Completing the square for a well with exponential walls

(a) A particle on the line has H = −d²/dx² + V with V = (1/4)e^(−4x) + e^(2x) (ħ²/2m = 1). E₀ is its lowest energy. Bound E₀ from below by factorizing H, and from above by a trial state.
(b) As in (a), with V = e^(−4x) + e^(2x).
(c) As in (a), with V = 9e^(−4x) + e^(2x).

Bounds are rounded outwards (lower ones down, upper ones up). Gaps, and the percentages by which bounds miss, come from the rounded numbers as printed.

(a) Put y = e^(−x) > 0, so that y′ = −y and V = y⁴/4 + 1/y².

For real W(x), integrating ‖ψ′ + Wψ‖² by parts gives H = A†A + U, with A = d/dx + W and U = V + W′ − W². As A†A ≥ 0, E₀ ≥ inf U, and a number lies under U if the difference can be written with no negative term.

With W = ay², U = (1/4 − a²)y⁴ − 2ay² + 1/y², and inf U is largest near a = −0.500. For W = −y²/2,
  W′ = y² and W² = y⁴/4
  U = y² + 1/y²
  y²(U − 2) = y⁴ − 2y² + 1 = (y² − 1)² ≥ 0
so E₀ ≥ 2.

With W = by + a, U = y⁴/4 − b²y² − (2ab + b)y − a² + 1/y², and inf U is largest near a = 2.11 and b = −2.21. For W = 2 − 17y/8,
  W′ = 17y/8 and W² = 289y²/64 − 17y/2 + 4
  U = y⁴/4 − 289y²/64 + 85y/8 − 4 + 1/y²
  y²(U − 13/4) = y⁶/4 − 289y⁴/64 + 85y³/8 − 29y²/4 + 1 = (y − 4/5)²[(y − 2)²(y²/4 + 175y/128 + 25/64) + 21y³/640 + 17y²/400] + 23y³/4000 + 203y²/10000 ≥ 0
so E₀ ≥ 13/4 = 3.25.

With W = ky² + by + a/y, U = (1/4 − k²)y⁴ − 2bky³ − (b² + 2k)y² − (2ak + b)y − 2ab + a/y + (1 − a²)/y², and inf U is largest near a = 1.00, b = −0.649 and k = −0.382. For W = −11y²/30 − 2y/3 + 1/y,
  W′ = 11y²/15 + 2y/3 + 1/y and W² = 121y⁴/900 + 22y³/45 + 4y²/9 − 11y/15 − 4/3 + 1/y²
  U = 26y⁴/225 − 22y³/45 + 13y²/45 + 7y/5 + 4/3 + 1/y
  y(U − 91/25) = 26y⁵/225 − 22y⁴/45 + 13y³/45 + 7y²/5 − 173y/75 + 1 = (y − 1)²[(y − 2)²(26y/225 + 46/225) + y/75 + 11/75] + (2/225)(y − 2)² ≥ 0
so E₀ ≥ 91/25 = 3.64.

With W = sy² + ky + b + a/y, U = (1/4 − s²)y⁴ − 2ksy³ − (2bs + k² + 2s)y² − (2as + 2bk + k)y − 2ak − b² + (a − 2ab)/y + (1 − a²)/y², and inf U is largest near a = 1.00, b = 0.212, k = −0.923 and s = −0.281. For W = −7y²/25 − 23y/25 + 21/100 + 1/y,
  W′ = 14y²/25 + 23y/25 + 1/y and W² = 49y⁴/625 + 322y³/625 + 911y²/1250 − 1183y/1250 − 17959/10000 + 21/(50y) + 1/y²
  U = 429y⁴/2500 − 322y³/625 − 211y²/1250 + 2333y/1250 + 17959/10000 + 29/(50y)
  y(U − 371/100) = 429y⁵/2500 − 322y⁴/625 − 211y³/1250 + 2333y²/1250 − 19141y/10000 + 29/50 = (y − 3/4)²[(y − 5/3)²(429y/2500 + 473/2500) + (1/8)(y − 2)² + 53y/67500 + 1/180] + 257y³/216000 + 23y²/48000 ≥ 0
so E₀ ≥ 371/100 = 3.71.

Upper bound. The mean energy of any trial state is at least E₀. Take ψ = φ = y^(13/4) e^(−3y), so that ψ′/φ = 3y − 13/4. Averaging over the normalized φ², ⟨yⁿ⁺¹⟩/⟨yⁿ⟩ = (2n + 13)/12, so ⟨1/y²⟩ = 16/11, ⟨y⟩ = 13/12, ⟨y²⟩ = 65/48 and ⟨y⁴⟩ = 20995/6912. Then
  kinetic = ⟨9y² − 39y/2 + 169/16⟩ = 195/16 − 169/8 + 169/16 = 13/8
  potential = ⟨y⁴/4 + 1/y²⟩ = 20995/27648 + 16/11 = 673313/304128
and E₀ ≤ 13/8 + 673313/304128 < 3.839.

So 3.710 ≤ E₀ ≤ 3.839, a gap of 5.0% of the zero-point energy (2.57). Numerically (uncertified) E₀ ≈ 3.7596. On the same scale the lower bounds 2.000, 3.250, 3.640 and 3.710 miss it by 68%, 20%, 4.7% and 1.9%, and the upper by 3.1%. In the numerical state, and for the last W, ⟨A†A⟩ makes up 3% of E₀ − 371/100 and ⟨U − 371/100⟩ the other 97%.

(b) Put y = e^(−x) > 0, so that y′ = −y and V = y⁴ + 1/y².

With W = ay², U = (1 − a²)y⁴ − 2ay² + 1/y², and inf U is largest near a = −1.00. For W = −y²,
  W′ = 2y² and W² = y⁴
  U = 2y² + 1/y²
  y²(U − 14/5) = 2y⁴ − 14y²/5 + 1 = 2(y² − 7/10)² + 1/50 ≥ 0
so E₀ ≥ 14/5 = 2.8.

With W = by + a, U = y⁴ − b²y² − (2ab + b)y − a² + 1/y², and inf U is largest near a = 2.66 and b = −3.41. For W = 14/5 − 7y/2,
  W′ = 7y/2 and W² = 49y²/4 − 98y/5 + 196/25
  U = y⁴ − 49y²/4 + 231y/10 − 196/25 + 1/y²
  y²(U − 9/2) = y⁶ − 49y⁴/4 + 231y³/10 − 617y²/50 + 1 = (y − 3/5)²[(y − 5/3)²(y² + 68y/15 + 1) + 49y²/300] + 16y³/3375 + 109y²/7500 ≥ 0
so E₀ ≥ 9/2 = 4.5.

With W = ky² + by + a/y, U = (1 − k²)y⁴ − 2bky³ − (b² + 2k)y² − (2ak + b)y − 2ab + a/y + (1 − a²)/y², and inf U is largest near a = 1.00, b = −0.934 and k = −0.768. For W = −3y²/4 − 19y/20 + 1/y,
  W′ = 3y²/2 + 19y/20 + 1/y and W² = 9y⁴/16 + 57y³/40 + 361y²/400 − 3y/2 − 19/10 + 1/y²
  U = 7y⁴/16 − 57y³/40 + 239y²/400 + 49y/20 + 19/10 + 1/y
  y(U − 247/50) = 7y⁵/16 − 57y⁴/40 + 239y³/400 + 49y²/20 − 76y/25 + 1 = (y − 4/5)²[(y − 3/2)²(7y/16 + 965/1664) + (63/8320)(y − 35/6)²] + y³/800 + 3y²/2000 ≥ 0
so E₀ ≥ 247/50 = 4.94.

Upper bound. Take ψ = φ = y^(7/2) e^(−4y), so that ψ′/φ = 4y − 7/2. Averaging over the normalized φ², ⟨yⁿ⁺¹⟩/⟨yⁿ⟩ = (n + 7)/8, so ⟨1/y²⟩ = 32/15, ⟨y⟩ = 7/8, ⟨y²⟩ = 7/8 and ⟨y⁴⟩ = 315/256. Then
  kinetic = ⟨16y² − 28y + 49/4⟩ = 14 − 49/2 + 49/4 = 7/4
  potential = ⟨y⁴ + 1/y²⟩ = 315/256 + 32/15 = 12917/3840
and E₀ ≤ 7/4 + 12917/3840 = 19637/3840 < 5.114.

So 4.940 ≤ E₀ ≤ 5.114, a gap of 5.5% of the zero-point energy (3.15). Numerically (uncertified) E₀ ≈ 5.0351. On the same scale the lower bounds 2.800, 4.500 and 4.940 miss it by 71%, 17% and 3.0%, and the upper by 2.5%. In the numerical state, and for the last W, ⟨A†A⟩ makes up 4% of E₀ − 247/50 and ⟨U − 247/50⟩ the other 96%.

(c) Put y = e^(−x) > 0, so that y′ = −y and V = 9y⁴ + 1/y².

With W = ay², U = (9 − a²)y⁴ − 2ay² + 1/y², and inf U is largest near a = −2.62. For W = −3y²,
  W′ = 6y² and W² = 9y⁴
  U = 6y² + 1/y²
  y²(U − 39/8) = 6y⁴ − 39y²/8 + 1 = 6(y² − 13/32)² + 5/512 ≥ 0
so E₀ ≥ 39/8 = 4.875.

With W = ky² + by + a/y, U = (9 − k²)y⁴ − 2bky³ − (b² + 2k)y² − (2ak + b)y − 2ab + a/y + (1 − a²)/y², and inf U is largest near a = 1.00, b = −1.72 and k = −2.29. For W = −57y²/25 − 43y/25 + 1/y,
  W′ = 114y²/25 + 43y/25 + 1/y and W² = 3249y⁴/625 + 4902y³/625 + 1849y²/625 − 114y/25 − 86/25 + 1/y²
  U = 2376y⁴/625 − 4902y³/625 + 1001y²/625 + 157y/25 + 86/25 + 1/y
  y(U − 247/30) = 2376y⁵/625 − 4902y⁴/625 + 1001y³/625 + 157y²/25 − 719y/150 + 1 = (y − 1)²[(2376/625)y(y − 1/2)² + (2226/625)(y − 2269/4452)² + 5619/927500] + (961/4200)(y − 17/31)² ≥ 0
so E₀ ≥ 247/30 > 8.233.

Upper bound. Take ψ = φ = y^(9/2) e^(−15y/2), so that ψ′/φ = 15y/2 − 9/2. Averaging over the normalized φ², ⟨yⁿ⁺¹⟩/⟨yⁿ⟩ = (n + 9)/15, so ⟨1/y²⟩ = 225/56, ⟨y⟩ = 3/5, ⟨y²⟩ = 2/5 and ⟨y⁴⟩ = 88/375. Then
  kinetic = ⟨225y²/4 − 135y/2 + 81/4⟩ = 45/2 − 81/2 + 81/4 = 9/4
  potential = ⟨9y⁴ + 1/y²⟩ = 264/125 + 225/56 = 42909/7000
and E₀ ≤ 9/4 + 42909/7000 = 58659/7000 < 8.380.

So 8.233 ≤ E₀ ≤ 8.380, a gap of 3.4% of the zero-point energy (4.37). Numerically (uncertified) E₀ ≈ 8.3043. On the same scale the lower bounds 4.875 and 8.233 miss it by 78% and 1.6%, and the upper by 1.7%. In the numerical state, and for the last W, ⟨A†A⟩ makes up 2% of E₀ − 247/30 and ⟨U − 247/30⟩ the other 98%.